Lehmann's bounds on two ¹Σg⁺ and two ³Σu⁺ levels of Li₂⁴⁺ at R = 1.25 bohr

Two electrons move in the continuum around fixed nuclei: Li(1) and Li(2) are a distance R apart, where R = 1.25. In atomic units Ĥ = h₁ + h₂ + 1/r₁₂, with h = −∇²/2 − 3/r_Li(1) − 3/r_Li(2). Energies omit the nuclear repulsion, 9/1.25 = 7.2. The point group is D∞h, of whose rotations about the z axis only multiples of 45° are used to sort the states. In each of the sectors ¹Σg⁺ (totally symmetric) and ³Σu⁺ (transforming like z), the levels are E₀ ≤ E₁ ≤ …, with each multiplet counted once. Enclose the lowest few together.

Energy bounds are rounded outwards (lower ones and ρ down, upper ones up), and certified gaps are rounded up. Heights above E₀ and their percentages come from the printed bounds.

The states of h below −0.92 are counted by the eigenvalues above 1 of its Birman–Schwinger kernel. Expanding that in 1300 Sturmians, with a bound on the rest, shows that eigenvalue number 30 is at most 0.959, so there are only 29: 5×σg + 4×σu + 4×πu + 2×πg + 2×δg + δu + φu. Gaussian orbitals |i⟩ approximate those, and 3×σg + πg + δg + 2×σu + 2×πu more allow for correlation. Bounds on their residuals prove h ≥ Σ eᵢ|i⟩⟨i| − 0.92(1 − P), where P projects on all 42. These are the main ones used below, with their radius about the centre of charge and their e:

orbital | √⟨r²⟩ | e
1σg | 0.751 | −7.380
1σu | 0.856 | −6.291
2σg | 1.83 | −2.658
3σg | 1.4 | −2.511
2σu | 2.1 | −2.226
4σg | 3.5 | −1.383
3σu | 3.9 | −1.192

Without repulsion a configuration has its bare energy, the sum of its e. A state with an electron outside P is only known to lie above −7.380 − 0.92 = −8.300, a ceiling on every bound from these orbitals. Bazley's projection restores part of the repulsion: by Cauchy–Schwarz, 1/r₁₂ is at least the operator that is (Q r₁₂ Q)⁻¹ on a set Q of configurations and 0 elsewhere, so that replacement lowers every level.

Alone in Q, a configuration is lifted by 1/⟨r₁₂⟩, which is less than its true ⟨1/r₁₂⟩, while the others stay at their bare energies. The lowest few are:

sector | configuration | bare | ⟨r₁₂⟩ | bare + 1/⟨r₁₂⟩ | ⟨1/r₁₂⟩
¹Σg⁺ | (1σg)² | −7.380 − 7.380 = −14.760 | 0.9614 | −13.72 | 1.42
¹Σg⁺ | (1σu)² | −6.291 − 6.291 = −12.582 | 1.074 | −11.65 | 1.41
¹Σg⁺ | 1σg 2σg | −7.380 − 2.658 = −10.038 | 1.826 | −9.49 | 0.738
¹Σg⁺ | 1σg 3σg | −7.380 − 2.511 = −9.891 | 1.439 | −9.20 | 0.985
¹Σg⁺ | 1σg 4σg | −7.380 − 1.383 = −8.763 | 3.331 | −8.46 | 0.403
³Σu⁺ | 1σg 1σu | −7.380 − 6.291 = −13.671 | 1.349 | −12.93 | 0.821
³Σu⁺ | 1σg 2σu | −7.380 − 2.226 = −9.606 | 2.092 | −9.13 | 0.571
³Σu⁺ | 1σu 2σg | −6.291 − 2.658 = −8.949 | 1.895 | −8.42 | 0.641
³Σu⁺ | 1σu 3σg | −6.291 − 2.511 = −8.802 | 1.598 | −8.18 | 0.771
³Σu⁺ | 1σg 3σu | −7.380 − 1.192 = −8.572 | 3.763 | −8.31 | 0.332

That projection supplies a ρ ≤ Eₙ. Take the lowest n Ritz functions ψ of K correlated Gaussians, with upper bounds λ and residuals r = (Ĥ − λ)ψ. If their matrix of (Ĥ − x)(Ĥ − ρ) has k negative eigenvalues, then at least k levels lie between x and ρ, so Eₙ₋ₖ > x. That is Lehmann's bound. Even with half its kinetic energy, h is certified to stay above −12.2. So with T the electrons' kinetic energy and any s > 0, Ĥ + c ≥ (T + s)/2 for c = 24.4 + s/2. Dividing the product by Ĥ + c gives a weighted bound, in which (ρ + c)μ takes the place of ‖r‖² when x is near λ, for a certified μ ≥ 2⟨r|(T + s)⁻¹|r⟩. For comparison, "one by one" estimates the gap from applying that to single functions from the top down, each taking as its ρ the better of the result for the level above and Bazley's bound on it.

¹Σg⁺ has 8·9/2 (σg⊗σg) + 6·7/2 (σu⊗σu) + 6·7/2 (πu⊗πu) + 3·4/2 (πg⊗πg) + 3·4/2 (δg⊗δg) + 1·2/2 (δu⊗δu) + 1·2/2 (φu⊗φu) = 92 configurations. With Q made from the lowest orbitals:

orbitals | size of Q | E₀ ≥ | E₁ ≥ | E₂ ≥
1 | 1 | −13.720 | −12.582 | −10.038
2 | 2 | −13.660 | −11.488 | −10.038
4 | 3 | −13.654 | −11.485 | −10.038
5 | 5 | −13.633 | −11.484 | −9.891
7 | 10 | −13.628 | −11.432 | −9.455
13 | 14 | −13.625 | −11.430 | −9.454
17 | 30 | −13.618 | −11.414 | −9.435
29 | 43 | −13.617 | −11.413 | −9.434
35 | 62 | −13.584 | −11.373 | −9.403
42 | 92 | −13.558 | −11.277 | −9.391

Take n = 2, ρ = −9.391, s = 5 and c = 26.9. In brackets is each Ritz value's gap to its weighted lower bound, with both rounded outwards:

K | λ₀ | λ₁ | seconds
8 | −13.476 (0.341) | −11.102 (1.262) | 0.4
16 | −13.505 (0.063) | −11.166 (0.207) | 0.6
32 | −13.5105 (0.0096) | −11.174 (0.026) | 1.1
64 | −13.51137 (0.00075) | −11.1757 (0.0021) | 3.3
128 | −13.511437 (0.000043) | −11.17577 (0.00014) | 10
256 | −13.5114408 (0.0000057) | −11.175778 (0.000021) | 41

At K = 256, the certified gaps compare with the estimates from the matrix's diagonal alone:

level | ‖r‖²/(ρ − λ) | unweighted gap | μ(ρ + c)/(ρ − λ) | weighted gap | one by one
E₀ | 0.364/4.1204408 ≈ 0.088 | 0.089 | 1.31×10⁻⁶·17.509/4.1204408 ≈ 5.6×10⁻⁶ | 0.0000057 | 8.8×10⁻⁶
E₁ | 0.467/1.784778 ≈ 0.26 | 0.27 | 2.07×10⁻⁶·17.509/1.784778 ≈ 2.0×10⁻⁵ | 0.000021 | 2.0×10⁻⁵

level | leading configurations (uncertified) | best enclosure | height above E₀
E₀ | (1σg)² 94% | [−13.5114465, −13.5114408] | —
E₁ | (1σu)² 92% | [−11.175799, −11.175778] | [2.3356418, 2.3356685] (±0.00057%)

³Σu⁺ has 8·6 (σg⊗σu) + 6·3 (πu⊗πg) + 3·1 (δg⊗δu) = 69 configurations. With Q made from the lowest orbitals:

orbitals | size of Q | E₀ ≥ | E₁ ≥ | E₂ ≥
2 | 1 | −12.930 | −9.606 | −8.949
5 | 2 | −12.921 | −9.606 | −8.802
7 | 6 | −12.906 | −9.120 | −8.572
13 | 8 | −12.905 | −9.118 | −8.572
17 | 22 | −12.899 | −9.105 | −8.378
29 | 30 | −12.899 | −9.105 | −8.377
35 | 43 | −12.883 | −9.100 | −8.357
42 | 69 | −12.869 | −9.079 | −8.351

Take n = 2, ρ = −8.351, s = 5 and c = 26.9. In brackets is each Ritz value's gap to its weighted lower bound, with both rounded outwards:

K | λ₀ | λ₁ | seconds
8 | −12.790 (0.568) | −8.986 (3.641) | 0.3
16 | −12.849 (0.094) | −9.045 (1.184) | 0.6
32 | −12.857 (0.021) | −9.0697 (0.1090) | 1.5
64 | −12.8596 (0.0015) | −9.0717 (0.0118) | 3.7
128 | −12.85974 (0.00011) | −9.0719 (0.0013) | 11
256 | −12.859749 (0.000020) | −9.07194 (0.00020) | 39

At K = 256, the certified gaps compare with the estimates from the matrix's diagonal alone:

level | ‖r‖²/(ρ − λ) | unweighted gap | μ(ρ + c)/(ρ − λ) | weighted gap | one by one
E₀ | 0.577/4.508749 ≈ 0.13 | 0.13 | 4.61×10⁻⁶·18.549/4.508749 ≈ 1.9×10⁻⁵ | 0.000020 | 2.2×10⁻⁵
E₁ | 0.450/0.72094 ≈ 0.62 | 0.63 | 7.42×10⁻⁶·18.549/0.72094 ≈ 0.00019 | 0.00020 | 0.00019

level | leading configurations (uncertified) | best enclosure | height above E₀
E₀ | 1σg 1σu over 99% | [−12.859769, −12.859749] | —
E₁ | 1σg 2σu 96% | [−9.07214, −9.07194] | [3.787609, 3.787829] (±0.0029%)